Replacing the long-range repulsion in an acyclic C₁₁H₁₃ radical by a short-range lower bound

The molecule is C₁₁H₁₃, with the SMILES [CH2]C(=CC=C)C(=C)C=CC=C. Its 11 carbons, numbered in that order, have one π orbital each, and the 10 bonds are 1–2–3–4–5, 6–7, 8–9–10–11, 2–6 and 6–8. The Hamiltonian is H = −t Σ hᵢⱼ + U Σ nᵢ↑nᵢ↓ + Σ Vᵢⱼ(nᵢ − 1)(nⱼ − 1), where hᵢⱼ = Σσ (c†ᵢσ cⱼσ + h.c.) hops along a bond. Here t = 2.4 eV and U = 11.13 eV. The geometry is idealized as flat, with bonds of 1.4 Å and 120° angles; 6–2–3–4, 1–2–6–7, 2–3–4–5, 2–6–8–9, 6–8–9–10 and 8–9–10–11 are trans. The last sum has each pair of atoms once. At r Å apart, Vᵢⱼ is the Mataga–Nishimoto form U/(1 + Ur/14.4) rounded to 0.01 eV, which at the shortest distances gives 5.35 eV at 1.40 Å, 3.87 eV at 2.425 Å and 3.52 eV at 2.80 Å.

E₀ is the lowest energy of this finite Pariser–Parr–Pople model with 11 π electrons. How much of the repulsion can a short-range model keep, while staying below it as an operator?

Bounds are rounded outwards (lower ones down, upper ones up), and the uniform repulsion W is rounded down. Errors come from the printed numbers.

Up to one-body terms the repulsion is ½Σᵢⱼ Vᵢⱼnᵢnⱼ, with Vᵢᵢ = U. Some of its rows are:
atom 1: 11.13, 5.35, 3.87, 3.52, 2.62, 3.87, 2.88, 3.52, 2.62, 2.27, 1.87
atom 2: 5.35, 11.13, 5.35, 3.87, 2.88, 5.35, 3.87, 3.87, 2.88, 2.34, 1.95
atom 3: 3.87, 5.35, 11.13, 5.35, 3.87, 3.87, 3.52, 2.88, 2.34, 1.95, 1.68
atom 4: 3.52, 3.87, 5.35, 11.13, 5.35, 2.88, 2.62, 2.34, 1.95, 1.68, 1.47
atom 5: 2.62, 2.88, 3.87, 5.35, 11.13, 2.34, 2.27, 1.95, 1.68, 1.47, 1.31
atom 6: 3.87, 5.35, 3.87, 2.88, 2.34, 11.13, 5.35, 5.35, 3.87, 2.88, 2.34

Put xᵢ = nᵢ − 1, so that Σxᵢ = 0; all eigenvalues below are on such neutral vectors. If V − W is positive semidefinite on them, dropping ½x·(V − W)x can only lower the energy. This is Onsager's argument, and it leaves the repulsion W and a one-body potential. The simpler model's ground state, tried in the full H, also gives an upper bound. A uniform on-site W can be as large as V's least eigenvalue, 4.578 eV, whose charge pattern is (0.23, −0.56, 0.32, −0.17, 0.04, 0.56, −0.23, −0.32, 0.18, −0.06, 0.02). With W = 4.57 eV, the dropped term's mean in H's numerical ground state is spread over V's eigenvectors as follows.

eigenvalue v | ⟨x²⟩ along it | ½(v − 4.57)⟨x²⟩
4.578 | 0.5268 | 0.002
4.981 | 0.5026 | 0.103
5.214 | 0.4451 | 0.143
5.598 | 0.4291 | 0.221
6.109 | 0.3944 | 0.303
6.832 | 0.2569 | 0.291
7.844 | 0.1882 | 0.308
8.861 | 0.1168 | 0.251
12.001 | 0.0809 | 0.301
16.871 | 0.0240 | 0.148

A small semidefinite program then chooses, for each of three ranges, a W that is positive semidefinite on neutral vectors and makes that mean nearly least, and V − W ⪰ 0 is checked exactly after rounding. The table has each entry where some W isn't 0.

atom or pair | V | W on-site | W up to one bond | W up to two bonds
1 | 11.13 | 6.62 | 6.75 | 6.75
2 | 11.13 | 3.46 | 5.73 | 6.75
3 | 11.13 | 5.51 | 6.01 | 6.24
4 | 11.13 | 3.81 | 6.40 | 7.39
5 | 11.13 | 7.14 | 7.55 | 8.73
6 | 11.13 | 4.24 | 5.58 | 6.60
7 | 11.13 | 5.46 | 6.65 | 6.78
8 | 11.13 | 4.47 | 5.83 | 6.08
9 | 11.13 | 5.11 | 5.82 | 7.34
10 | 11.13 | 4.15 | 6.57 | 8.63
11 | 11.13 | 6.87 | 7.33 | 9.21
1–2 | 5.35 | 0 | 0.68 | 1.15
2–3 | 5.35 | 0 | 0.76 | 0.96
2–6 | 5.35 | 0 | 0.54 | 1.39
3–4 | 5.35 | 0 | 0.65 | 1.25
4–5 | 5.35 | 0 | 1.41 | 2.42
6–7 | 5.35 | 0 | 0.55 | 1.13
6–8 | 5.35 | 0 | 0.65 | 0.92
8–9 | 5.35 | 0 | 0.57 | 1.09
9–10 | 5.35 | 0 | 0.68 | 2.40
10–11 | 5.35 | 0 | 1.41 | 3.23
1–3 | 3.87 | 0 | 0 | −0.15
1–6 | 3.87 | 0 | 0 | 0.31
2–4 | 3.87 | 0 | 0 | 0.15
2–7 | 3.87 | 0 | 0 | 0.33
2–8 | 3.87 | 0 | 0 | 0.26
3–5 | 3.87 | 0 | 0 | 0.59
3–6 | 3.87 | 0 | 0 | 0.18
6–9 | 3.87 | 0 | 0 | 0.12
7–8 | 3.87 | 0 | 0 | −0.11
8–10 | 3.87 | 0 | 0 | 0.44
9–11 | 3.87 | 0 | 0 | 1.36

Each interacting model's energy is certified by Barta's inequality in Lieb's cone of spin-reflection-positive states, in about 3.1 s. The best determinant found gives −16.155 eV, which is 2.169 eV above the last row's upper bound. Errors are measured from that bound, as shares of this correlation energy.

W | largest eigenvalue of V − W | dropped term's mean in H's state | Σ⟨nᵢ↑nᵢ↓⟩ in the simpler model | E₀ ≥ | E₀ ≤ | lower bound's error
none (Hartree) | 16.87 | 8.845 | 2.67 | −30.779 | −14.347 | 574%
uniform on-site | 12.30 | 2.071 | 1.76 | −20.680 | −17.979 | 109%
on-site | 11.77 | 1.456 | 1.65 | −19.961 | −18.107 | 75%
up to one bond | 8.87 | 0.642 | 1.56 | −19.012 | −18.272 | 32%
up to two bonds | 5.75 | 0.360 | 1.53 | −18.698 | −18.309 | 17%
all of V | 0.00 | 0.000 | 1.48 | −18.325 | −18.324 | –

Cutting V off in the fluctuations x, while keeping the one-body potential, isn't safe. Taking U alone or U and the bonds' Vᵢⱼ as W leaves least eigenvalues of −6.55 and −7.75 eV in V − W, and gives energies of about −12.497 and −18.323 eV, both above E₀.